Raising a lower bound with batches of operators: two C–O σ bonds and two lone pairs of dimethoxymethane with its C3–O4 bond stretched to 3.30 Å

Dimethoxymethane (C₃H₈O₂, SMILES COCOC, with its heavy atoms numbered from the left), with its C3–O4 bond stretched from 1.38 to 3.30 Å. Bond lengths in Å: O4–C5 1.42. We keep 8 electrons in 6 localized RHF/6-31G* orbitals, and freeze the other 34. Filled in the mean field: 1 = σ(O4–C5), 2 = s(O4), 3 = p(O4), 4 = σ(C3–O4). Empty: 5 = σ*(C3–O4), 6 = σ*(O4–C5).

Let a_p and b_p remove an up and a down electron from orbital p, and E_pq = a_p†a_q + b_p†b_q. Then H = Σ h_pq E_pq + ½ Σ (pq|rs) (E_pq E_rs − δ_qr E_ps) is defined by these rounded integrals, with h_pq = h_qp and (pq|rs) = (qp|rs) = (rs|pq). Any others are set to zero. That can drop small repulsion integrals, apart from their mean field, which we add to h. With that and the rounding, this H is only a model of the active space. Energies are in millihartree.
h11 = −4899, h22 = −5150, h33 = −4722, h44 = −3636, h55 = −2483, h66 = −3477, h12 = −414, h14 = −38, h15 = −38, h16 = −935, h24 = −45, h25 = 23, h26 = −1, h45 = 1354, h46 = −21, h56 = −1
(11|11) = 820, (11|22) = 559, (11|33) = 636, (11|44) = 468, (11|55) = 308, (11|66) = 692, (22|22) = 863, (22|33) = 727, (22|44) = 528, (22|55) = 352, (22|66) = 514, (33|33) = 765, (33|44) = 504, (33|55) = 335, (33|66) = 553, (44|44) = 461, (44|55) = 381, (44|66) = 412, (55|55) = 447, (55|66) = 280, (66|66) = 653
(12|12) = 25, (13|13) = 56, (14|14) = 36, (15|15) = 15, (16|16) = 180, (23|23) = 122, (24|24) = 76, (25|25) = 40, (26|26) = 43, (34|34) = 24, (35|35) = 12, (36|36) = 26, (45|45) = 187, (46|46) = 16
(11|12) = 46, (11|15) = 12, (11|16) = 96, (11|26) = 64, (11|45) = −202, (11|46) = 10, (22|15) = 13, (22|16) = 173, (22|24) = −11, (22|26) = −62, (22|45) = −240, (22|56) = 12, (33|12) = 39, (33|16) = 173, (33|45) = −225, (44|12) = 24, (44|14) = 12, (44|16) = 110, (44|24) = 14, (44|25) = −11, (44|45) = −112, (55|12) = 11, (55|16) = 63, (55|24) = 11, (55|25) = −10, (55|45) = 44, (66|12) = 22, (66|15) = 10, (66|16) = 35, (66|26) = 50, (66|45) = −169
(12|16) = 30, (12|26) = 25, (12|45) = −17, (13|23) = 48, (13|36) = 30, (14|15) = −22, (14|24) = 29, (14|25) = −21, (14|46) = 18, (14|56) = −15, (15|24) = −20, (15|25) = 14, (15|46) = −13, (15|56) = 10, (16|26) = −12, (16|45) = −73, (23|36) = 23, (24|25) = −55, (24|46) = 13, (24|56) = −11, (34|35) = −17, (46|56) = −11

E₀ is the lowest energy of this finite-basis H for 8 electrons with total spin 0. ⟨H⟩ is linear in the moments γ_pq = ⟨E_pq⟩ and Γ(pq|rs) = ⟨E_pq E_rs⟩ − δ_qr γ_ps, the spin-free one- and two-electron reduced density matrices (RDMs). As H is real, we can take the state to be real, with γ_pq = γ_qp and Γ(pq|rs) = Γ(rs|pq) = Γ(qp|sr). Minimizing ⟨H⟩ over all values of the moments that meet a chosen set of necessary conditions is a semidefinite program, and gives a lower bound (the variational 2-RDM method, or bootstrap).

Our operators are the excitations E_pq, the triplet excitations M_pq = √6 b_p†a_q, the singlet pairs S_pq = b_q a_p + b_p a_q, the triplet pairs T_pq = √6 a_q a_p, the hole pairs S† and T†, and c_p = √2 a_p and c†. The square roots only clear fractions. Averaging a state over all directions of its spin leaves γ and Γ unchanged, so we always do so, for trial states too. Then γ and Γ determine the averages of our operators' products.

The N-representability conditions that we impose are:
- Sum rules, two for the number of electrons and one for the total spin: Σ γ_pp = 8, Σ_r Γ(pq|rr) = 7γ_pq and Σ_r Γ(pr|rq) = −2γ_pq.
- Box bounds: 0 ≤ γ_pp ≤ 2, 0 ≤ Γ(pp|qq) ≤ 4, and any other γ is within ±1 and Γ within ±2.
- ⟨A†A⟩ ≥ 0 for each single operator A above.
- The square O†O has ⟨O†O⟩ ≥ 0 for every real combination O of the operators in a chosen basis, so that their moment matrix ⟨A†B⟩ is positive semidefinite. It has a block for each type of operator, and the constant 1 counts as type E. Complete blocks give the P (S, T), Q (S†, T†) and G (E, M) conditions.

This H is small enough to diagonalize, so we do that first. To make a trial state, we take the main kets of the exact lowest state, and optimize and round their amplitudes. This trial state, which we don't normalize, gives an upper bound. In its kets, pq creates the singlet pair a_p†b_q† + a_q†b_p†, and pp creates a_p†b_p†.
ψ = 200|11 22 33 44⟩ − 96|11 22 33 55⟩ + 37|11 22 33 45⟩ − 18|22 33 44 66⟩ + 9|22 33 55 66⟩ − 5|14 22 33 56⟩ − 4|11 33 44 66⟩ − 4|12 33 44 66⟩ − 3|11 22 44 66⟩ − 3|11 24 33 55⟩ − 3|11 25 33 44⟩ − 3|11 33 44 55⟩ + 3|16 22 33 44⟩ + 3|16 22 33 45⟩ − 3|16 22 33 55⟩ − 3|22 33 45 66⟩ + 2|11 22 33 56⟩ + 2|11 33 55 66⟩ + 2|12 33 55 66⟩ − 2|14 22 33 55⟩ − |11 26 33 45⟩ + |11 26 33 55⟩ − |12 33 45 66⟩
Its energy is U ≈ −21010.447, and its correlation energy, counted from its first ket, is 115. The orbitals hold 1.98, 2.00, 2.00, 1.59, 0.41 and 0.02 electrons. By the gap we mean U minus the lower bound, and by a gain or loss a rise or fall of the lower bound. We also solve with complete blocks beforehand, and use that bound and E₀ to judge our progress and decide when to stop.

We start from the 82 operators that come nearest to annihilating ψ, and add 13 by a quick search that, after each solve, takes the candidate with the highest estimated gain per operator. That gives this basis:
Block E: all but the constant, E11, E22, E33, E41, E43, E44, E51, E52, E53, E61, E62 and E63
Block M: all but M42, M43, M44, M45, M52, M53, M54, M55, M61, M62, M63, M64 and M65
Block S: S16, S26, S36, S46, S56, S66
Block S†: all but S46†
Block T: T16, T26, T36, T45, T46, T56
Block T†: all but T15†, T46† and T56†
Block c: c6
Block c†: c1†, c2†, c3†
The bound is then −21054.6.

For a large molecule, one solve for each operator is too slow, so here we add batches of up to 5. A candidate is an operator or small group that would give its block a negative eigenvalue at the minimizer, and its square is that of the lowest eigenvector. In each round we shortlist up to 80 candidates, by cheap estimates that use ψ. Choices are made before rounding, and ties or very near ties are broken arbitrarily. Gains, losses and computed bounds follow from the rounded gaps, so a very small gain or loss shows as zero. Moments, matrix entries, weights and other diagnostics are each rounded from unrounded values, so they can disagree in the last digits, or show as zero when small. Numbers are computed in floating point unless they are called proved. Proved bounds are rounded outwards, and the windows between them come from the printed numbers, as do percentages. By the minimizer we mean the optimal moments, taken near their analytic centre if they aren't unique.

If a square averages to −v at the minimizer, forcing it up to zero should raise the bound by about kv²/2, where k is its stiffness. A new operator often gains more than that, since it allows other squares too. One extra solve gives the stiffness of every square: 1/k = gᵀ(∇²Φ)⁻¹g, where g is the gradient of that average with respect to the independent moments, and Φ = −μ Σ log det is the interior-point solver's barrier, summed over the blocks and scalar inequalities, at the central path's point with μ = gap/200.

Candidates can overlap, if they push the minimizer the same way. With C_ij = g_iᵀ(∇²Φ)⁻¹g_j, the overlap of two is C_ij/√(C_ii C_jj), and a batch's joint estimate is the maximum of w·v − wᵀCw/2 over weights w ≥ 0. We fill batches in several ways: by violation per operator, by estimate per operator, by whatever adds most to the joint estimate per operator, and by estimate within each of the two most promising blocks, if that gives a full batch that is new. To offset the factors √6, we divide the violations in blocks M, T and T† by 3 before comparing them. We then solve again for each batch and keep the best. The gains of single candidates and pairs are shown only for comparison, and the pairs are mostly those with the lowest and highest overlaps.

The dual solution is a certificate: it writes ⟨H⟩ as the bound plus nonnegative terms, such as weighted squares. A term's slack is its value in ψ, so the slacks add up to the gap and show where the bound, or ψ, falls short. In a tight certificate, an operator's square can therefore have a large weight only if the operator nearly annihilates ψ. A certificate's split into squares isn't unique, so squares that we quote in different places can come from different splits.

Round 1. The gap is 44.2.
Terms with most slack, taking at most one from each block: the square of E16 − 0.72 E45 − 0.49 E54 − 0.45 E55 + … with weight 112 has 17; the square of S11† − 0.33 S16† + 0.24 S22† − 0.24 S12† + … with weight 183 has 12.
The candidates in any of the batches:
add | lowest eigenvector of the enlarged matrix | eigenvalue −v | eigenvector's square in ψ | k | kv²/2 | gain
1 | 0.7 E45 + 0.5 E55 + 0.4 E54 − 0.3 + … | −0.079 | 0.029 | 3400 | 11 | 12.5
E11 | 0.7 E45 + 0.5 E55 + 0.4 E54 − 0.2 E11 + … | −0.10 | 0.031 | 2100 | 11 | 13.3
E22 | 0.7 E45 + 0.5 E55 + 0.4 E54 − 0.2 E22 + … | −0.085 | 0.031 | 2600 | 9.4 | 12.3
E33 | 0.7 E45 + 0.5 E55 + 0.4 E54 − 0.2 E33 + … | −0.087 | 0.031 | 3000 | 11 | 12.8
E61 | 0.8 E16 − 0.4 E45 − 0.3 E54 + 0.2 E61 + … | −0.075 | 0.054 | 3800 | 11 | 13.3
M55 | 0.7 M56 − 0.4 M66 − 0.4 M55 − 0.3 M26 + … | −0.073 | 0.046 | 93 | 0.2 | 0.6
S11 | 0.8 S66 − 0.5 S16 + 0.2 S46 + 0.2 S11 + … | −0.063 | 0.024 | 700 | 1.4 | 4.6
S12 | 0.8 S16 − 0.5 S66 − 0.2 S26 + 0.07 S12 + … | −0.0093 | 0.025 | 6700 | 0.3 | 0.9
S44, S55 | 0.8 S55 − 0.4 S46 + 0.3 S56 + 0.3 S44 + … | −0.31 | 0.016 | 24 | 1.2 | 4.2
S45 | 0.9 S46 − 0.4 S45 − 0.3 S56 − 0.1 S16 + … | −0.042 | 0.031 | 130 | 0.1 | 0.4
S45, S55 | 0.6 S45 + 0.5 S55 − 0.4 S46 + 0.3 S56 + … | −0.31 | 0.074 | 21 | 1.0 | 10.1
S46† | 0.6 S45† − 0.5 S46† − 0.4 S11† + 0.3 S55† + … | −0.11 | 0.10 | 23 | 0.1 | 1.6
Some pairs of them:
one | other | overlap | gain from both
1 | E22 | 0.99 | 12.5
1 | E33 | 0.95 | 13.0
E33 | S11 | −0.30 | 18.1
The batches:
filled by | candidates | sum of estimates | joint estimate | gain
most violated | S45, S55; S46†; E11; E33 | 23.1 | 13 | 17.2
highest estimates | E33; E61; 1; E11; E22 | 53.4 | 25 | 33.7
best joint estimate | E33; E61; S11; M55; E11 | 34.6 | 27 | 29.7
block S only | S11; S44, S55; S12; S45 | 3.0 | 2.6 | 17.7
We keep the constant, E11, E22, E33 and E61.

Round 2. The gap is 10.53.
Slack in each block or other part of the certificate, leaving out any that rounds to zero: E 5.3, M 1.6, S 0.5, S† 3.0, T† 0.1.
Terms with most slack: the square of E16 − 0.4 E45 − 0.31 E21 − 0.37 + … with weight 259 has 1.6; the square of S11† + 0.9 S22† + 0.71 S33† − 0.39 S45† + … with weight 63 has 1.5; the square of M56 + 0.75 M21 − 0.47 M16 − 0.38 M26 + … with weight 16 has 0.9.
The candidates in any of the batches:
add | eigenvector | −v | in ψ | k | kv²/2 | gain
E62 | 0.7 E16 − 0.6 E26 − 0.2 E14 − 0.06 E62 + … | −0.0060 | 0.0048 | 20000 | 0.36 | 1.24
M44 | 0.7 M56 + 0.6 M44 + 0.4 M46 − 0.3 M16 + … | −0.12 | 0.072 | 72 | 0.52 | 1.04
M45, M54 | 0.6 M45 + 0.5 M46 + 0.5 M56 − 0.3 M54 + … | −0.28 | 0.016 | 26 | 1.0 | 1.05
M55 | 0.7 M56 − 0.5 M55 + 0.4 M46 − 0.2 M16 + … | −0.10 | 0.063 | 92 | 0.46 | 1.04
M61 | 0.9 M16 − 0.3 M56 + 0.2 M24 − 0.1 M61 + … | −0.025 | 0.014 | 1300 | 0.41 | 0.92
S11 | 0.9 S66 − 0.3 S16 + 0.1 S11 − 0.03 S46 + … | −0.018 | 0.0076 | 1500 | 0.24 | 0.41
S14 | S46 − 0.3 S56 + 0.05 S16 + 0.04 S14 + … | −0.0023 | 0.015 | 6600 | 0.02 | 0.07
S44, S55 | 0.7 S55 − 0.4 S46 − 0.4 S66 + 0.4 S56 + … | −0.23 | 0.013 | 72 | 1.9 | 1.17
S45 | 0.7 S46 − 0.5 S45 − 0.3 S56 + 0.3 S66 + … | −0.073 | 0.046 | 170 | 0.45 | 0.70
S45, S55 | 0.6 S45 − 0.4 S66 − 0.4 S46 + 0.4 S55 + … | −0.24 | 0.031 | 68 | 2.0 | 1.31
S46† | 0.6 S45† + 0.4 S44† − 0.4 S46† − 0.3 S14† + … | −0.059 | 0.061 | 110 | 0.19 | 1.24
T15† | 0.8 T25† + 0.4 T26† + 0.3 T45† + 0.3 T15† + … | −0.0015 | 0.0017 | 8600 | 0.01 | 0.03
Some pairs of them:
one | other | overlap | gain from both
M44 | M55 | 0.94 | 1.04
M45, M54 | M55 | 0.89 | 2.14
S11 | S14 | −0.30 | 0.51
S14 | T15† | 0.00 | 0.10
The batches:
filled by | candidates | sum of estimates | joint estimate | gain
most violated | S45, S55; S46†; M45, M54 | 3.19 | 1.9 | 2.05
highest estimates | S44, S55; M44; M45, M54 | 3.42 | 2.0 | 2.27
best joint estimate | S44, S55; E62; M61; T15† | 2.68 | 2.4 | 3.16
block S only | S44, S55; S45; S11; S14 | 2.61 | 2.1 | 2.32
block M only | M44; M45, M54; M55; M61 | 2.39 | 1.3 | 3.98
We keep M44, M45, M54, M55 and M61. To see why M16 and M61 go together, note that M16|22 33 44 66⟩ = −M61|11 22 33 44⟩. These kets have amplitudes −18 and 200 in ψ, so they cancel in M16 − 0.09 M61. Its square averages to 0.0055 in ψ, against 0.053 for M16 alone. The new certificate has M61 in the square of M16 − 0.46 M21 − 0.22 M11 − 0.11 M61 + …, with weight 92, and its cross terms with M61 supply 63 of the coefficient 180 of Γ(16|16) in ⟨H⟩.

Round 3. The gap is 6.55.
Slack by part: E 3.4, M 1.4, S† 1.6, T† 0.2.
The candidates in any of the batches:
add | eigenvector | −v | in ψ | k | kv²/2 | gain
E41 | 0.7 E56 − 0.3 E46 + 0.3 E14 − 0.2 E41 + … | −0.0065 | 0.015 | 6900 | 0.15 | 0.60
E51 | 0.6 E21 + 0.5 E45 + 0.3 E46 − 0.03 E51 + … | −0.0013 | 0.0033 | 40000 | 0.03 | 0.13
E52 | 0.5 E46 + 0.5 E25 + 0.5 E16 + 0.03 E52 + … | −0.00043 | 0.0078 | 21000 | <0.01 | 0.01
E62 | 0.8 E16 − 0.6 E26 + 0.1 E61 − 0.06 E62 + … | −0.0059 | 0.0028 | 53000 | 0.92 | 1.38
E63 | E36 − 0.2 E31 + 0.07 E32 + 0.04 E63 + … | −0.0026 | 0.0013 | 5300 | 0.02 | 0.09
M42 | 0.6 M16 − 0.5 M24 − 0.3 M22 − 0.07 M42 + … | −0.0030 | 0.0059 | 9400 | 0.04 | 0.09
M52 | 0.8 M25 + 0.5 M15 − 0.3 M21 − 0.022 M52 + … | −0.0010 | 0.0052 | 15000 | 0.01 | 0.03
M62 | 0.8 M16 − 0.6 M26 + 0.1 M66 + 0.06 M62 + … | −0.018 | 0.0092 | 6200 | 1.0 | 1.19
M64 | 0.4 M16 + 0.4 M25 + 0.4 M45 + 0.03 M64 + … | −0.0014 | 0.0055 | 9200 | 0.01 | 0.02
M65 | 0.7 M56 + 0.3 M66 + 0.3 M45 + 0.1 M65 + … | −0.0071 | 0.045 | 350 | 0.01 | 0.06
S45, S55 | 0.7 S45 − 0.6 S66 + 0.3 S55 − 0.06 S16 + … | −0.062 | 0.020 | 62 | 0.12 | 0.18
T46† | 0.7 T16† − 0.5 T45† + 0.3 T26† + 0.07 T46† + … | −0.0048 | 0.0043 | 7600 | 0.09 | 0.15
Some pairs of them:
one | other | overlap | gain from both
E62 | M62 | 0.72 | 1.93
E62 | T46† | 0.00 | 1.64
M64 | S45, S55 | −0.14 | 0.22
M65 | S45, S55 | 0.60 | 0.23
The batches:
filled by | candidates | sum of estimates | joint estimate | gain
most violated | S45, S55; E41; E62; M62 | 2.19 | 1.3 | 2.62
highest estimates | M62; E62; E41; T46†; M42 | 2.20 | 1.3 | 2.56
best joint estimate | M62; E62; E41; T46†; E51 | 2.19 | 1.3 | 2.62
block E only | E62; E41; E51; E63; E52 | 1.12 | 1.1 | 2.13
block M only | M62; M42; M64; M65; M52 | 1.07 | 1.0 | 1.35
We keep E41, E51, E62, M62 and T46†.

Round 4. The gap is 3.93.
Terms with most slack: the square of S33† + 0.8 S22† + 0.58 S12† + 0.53 S44† + … with weight 70 has 0.7; the square of E11 + 0.95 E66 − 0.65 E45 − 3.61 + … with weight 164 has 0.6; the square of M66 + 0.86 M11 + 0.65 M55 − 0.55 M21 + … with weight 61 has 0.27.
The candidates in any of the batches:
add | eigenvector | −v | in ψ | k | kv²/2 | gain
E63 | E36 − 0.2 E31 + 0.08 E35 + 0.03 E63 + … | −0.0023 | 0.0011 | 11000 | 0.03 | 0.08
M63 | 0.9 M36 − 0.4 M35 − 0.2 M34 − 0.03 M63 + … | −0.0021 | 0.0027 | 8.2 | <0.01 | 0.00
S11, S45, S55 | 0.7 S66 − 0.6 S45 − 0.3 S55 + 0.07 S11 + … | −0.059 | 0.0059 | 72 | 0.13 | 0.16
S45, S55 | 0.7 S45 − 0.6 S66 + 0.3 S55 − 0.09 S16 + … | −0.044 | 0.015 | 81 | 0.08 | 0.14
S46† | 0.7 S14† − 0.5 S45† + 0.4 S16† + 0.08 S46† + … | −0.0020 | 0.0042 | 130 | <0.01 | 0.06
T15† | 0.8 T25† − 0.5 T24† − 0.4 T16† + 0.2 T15† + … | −0.00065 | 0.0012 | 34000 | 0.01 | 0.02
Some pairs of them:
one | other | overlap | gain from both
E63 | S45, S55 | 0.05 | 0.22
E63 | S46† | 0.43 | 0.15
M63 | S11, S45, S55 | 0.00 | 0.16
M63 | S46† | −1.00 | 0.07
The batches:
filled by | candidates | sum of estimates | joint estimate | gain
most violated | S45, S55; E63; S46†; M63 | 0.11 | 0.14 | 0.30
highest estimates | S11, S45, S55; E63; T15† | 0.17 | 0.16 | 0.26
best joint estimate | S11, S45, S55; E63; T15† | 0.17 | 0.16 | 0.26
We keep E63, M63, S45, S55 and S46†. The new certificate has E63 in the square of E36 − 0.2 E31 + 0.08 E32 + 0.03 E63 + …, with weight 68, and its cross terms with E63 supply 4.1 of the coefficient 26 of Γ(36|36) in ⟨H⟩.

With 20 operators added, the bound is −21014.08 and the gap is 3.63. We stop here, because little is left to gain in this way.

To judge what completing one block would gain, we can add up kv²/2 over the negative eigenvectors that it would have at the last minimizer:
block | lowest eigenvalue | Σ kv²/2 | gain
E | −0.00015 | <0.01 | 0.02
M | −0.00075 | <0.01 | 0.02
S | −0.047 | 0.14 | 0.34
T | 0.0035 | 0 | 0.00
T† | −0.00070 | 0.01 | 0.03
Completing every block, which gives all of P, Q and G, would leave a gap of 3.21. Adding the T1 and T2 conditions as well, ⟨O†O + OO†⟩ ≥ 0 for every cubic O, would leave 0.497.

Call an orbital full if it holds over 1.5 electrons in ψ, empty if under 0.5, and otherwise half-full. This is what the bound loses when a whole class of operators is taken out of the basis, leaving aside the constant and any linear operators:
block | takes electrons from | puts them into | operators | loss
E | full | full | 14 | 11.14
E | empty | full | 8 | 133.4
E | full | empty | 6 | 104.1
E | empty | empty | 4 | 17.30
M | full | full | 14 | 0.56
M | empty | full | 8 | 3.11
M | full | empty | 5 | 2.56
M | empty | empty | 3 | 0.09
S | empty, full | – | 5 | 0.15
S | empty, empty | – | 3 | 0.15
S† | – | full, full | 10 | 240.8
S† | – | empty, full | 8 | 78.8
S† | – | empty, empty | 3 | 110.1
T | empty, full | – | 5 | 0.00
T | empty, empty | – | 1 | 0.00
T† | – | full, full | 6 | 0.43
T† | – | empty, full | 7 | 0.55

The sum-of-squares certificate for the conditions that we chose, rounded to rational numbers and verified in exact arithmetic, proves E₀ ≥ −21014.08. These are some of its main squares:
weight | operator | slack
461 | E16 − 0.14 E21 − 0.14 E45 − 0.14 + … | 0.23
240 | E11 + 0.93 E66 − 0.48 E45 − 3.36 + … | 0.44
120 | M16 + 0.3 M66 − 0.2 M21 − 0.1 M61 + … | 0.14
53 | S44† − 0.45 S45† + 0.39 S55† + 0.1 S26† + … | 0.29
47 | E21 + 0.6 E45 − 0.39 E22 + 1.19 + … | 0.11
33 | M21 − 0.61 M66 + 0.55 M44 + 0.47 M45 + … | 0.20
Since E16 puts an electron into the nearly full σ(O4–C5), it nearly annihilates ψ, and its square averages to only 0.023 there.
The sum E11 + E66 counts the electrons in σ(O4–C5) and σ*(O4–C5) together, and that number fluctuates much less than its parts: its variance is 0.0034 in ψ, against 0.037 for E11 alone.
Since M16 puts an electron into the nearly full σ(O4–C5), it nearly annihilates ψ, and its square averages to only 0.053 there.

With the trial state, we have proved −21014.08 ≤ E₀ ≤ −21010.44, a window of 3.64, or 3.2% of ψ's correlation energy. Our earlier diagonalization gave E₀ ≈ −21010.88, so the lower bound is off by 3.20 and the upper by 0.44.